Weighted Anderson clusters for the spin-(3/2, ½, 1) Heisenberg comb with two-spin teeth

Each cell n ∈ ℤ has spins aₙ, bₙ and cₙ of lengths 3/2, ½ and 1 (ħ = 1), and

H = Σₙ [aₙ·aₙ₊₁ + 0.5 aₙ·bₙ + 0.75 bₙ·cₙ].

Bound the ground-state energy per cell, e, by sharing each coupling among its copies in a finite cluster, equally and then optimally.

Gaps and percentage ranges come from the printed, rounded bounds, and the ranges are rounded outwards (lower ends down, upper ends up).

If the translates of K add up to H, then e is at least K's lowest level. All bounds are verified and rounded outwards. On the consecutive sites b₁, c₁, a₂, b₂, c₂, a₃ (written b₁…a₃), equal shares give

K = a₂·a₃ + (1/2) a₂·b₂ + (3/8) (b₁·c₁ + b₂·c₂).

The lowest sectors of K begin at −4.6681 for total spin 0 (10 multiplets), −4.6681 for 1 (25), −4.253 for 2 (29) and −3.691 for 3 (23). So e ≥ −4.669.

On average the two lowest multiplets have ⟨b₁·c₁⟩ = −1.00 and ⟨b₂·c₂⟩ = −0.87. To first order, moving part of a positive coupling to a copy with a higher mean raises the mean level. Optimizing and rounding gives

K = a₂·a₃ + 0.5 a₂·b₂ + 0.75 b₂·c₂.

The lowest sectors of K begin at −4.6311 for total spin 0, −4.6311 for 1, −4.6311 for 2 and −3.899 for 3. So e ≥ −4.632. These shares leave b₁ and c₁ out altogether.

Matrix-product states of bond dimension χ give e ≤ −3.340 (χ = 2), −3.691 (χ = 4), −3.757 (χ = 8), −3.767 (χ = 16) and −3.769 (χ = 32 to 48). For 8 of the 13 clusters tried, picked by their results, the table has the lower bound with equal shares, that level's total spin, and the bound with optimized shares. A gap is the distance to −3.769 as a fraction of |e| ≈ 3.769.

cluster | spins | states | equal shares | total spin | gap | optimized | gap | time
a₁…a₂ | 4 | 96 | −4.632 | ½ | 23% | −4.632 | 23% | 0.02 s
a₁…b₂ | 5 | 192 | −4.611 | 1 | 22% | −4.600 | 22% | 0.03 s
a₁…c₂ | 6 | 576 | −4.600 | 0 | 22% | −4.600 | 22% | 0.02 s
b₁…b₃ | 7 | 1152 | −4.625 | degenerate | 23% | −4.600 | 22% | 0.06 s
c₁…c₃ | 7 | 1728 | −4.600 | 1 | 22% | −4.600 | 22% | 0.03 s
a₁…a₃ | 7 | 2304 | −3.984 | 3/2 | 5.7% | −3.977 | 5.5% | 0.1 s
c₁…a₄ | 8 | 6912 | −3.984 | degenerate | 5.7% | −3.977 | 5.5% | 0.4 s
a₁…c₃ | 9 | 13824 | −3.980 | 2 | 5.6% | −3.971 | 5.4% | 0.7 s

So −3.971 ≤ e ≤ −3.769. The lower bound comes from the row a₁…c₃, whose shares are listed below. Optimized, a₁…a₃ already beats the −3.980 of nine spins with equal shares. The cluster b₁…b₃, which cuts a₁·a₂, a₁·b₁ on the left and a₃·a₄, b₃·c₃ on the right, leaves an optimized gap of 0.831, which is 4.0 times the 0.208 of a₁…a₃, which cuts a₀·a₁ on the left and a₃·a₄, a₃·b₃ on the right.

On a₁…c₃, the rounded shares below, listed from left to right, prove e ≥ −3.971. At the optimum, some state of the lowest level gives all copies of a term one mean. The means are uncertified.

term | copies' means at equal shares | new shares | common mean at the optimum | trial state
aₙ·aₙ₊₁ | −2.98, −2.98 | 0.5, 0.5 | −2.969 | −2.777
aₙ·bₙ | −0.74, −0.52, −0.74 | 0.13, 0.24, 0.13 | −0.637 | −0.613
bₙ·cₙ | −0.86, −0.95, −0.86 | 0.26, 0.23, 0.26 | −0.911 | −0.915

The classical energy is −3, so fluctuations deepen it by 25.6 to 32.4%. Linear spin-wave theory gives −3.7013, above [−3.971, −3.769].

With coupling J on bₙ·cₙ, the cluster b₁…a₃ has these rounded best shares. The upper bounds use χ ≤ 16.

J | equal-share bound | shares of bₙ·cₙ | e ≥ | e ≤
0.375 | −4.322 | 0, 0.375 | −4.294 | −3.439
1.125 | −5.023 | 0, 1.125 | −4.984 | −4.118
1.5 | −5.382 | 0, 1.5 | −5.344 | −4.478
2.25 | −6.109 | 0, 2.25 | −6.076 | −5.210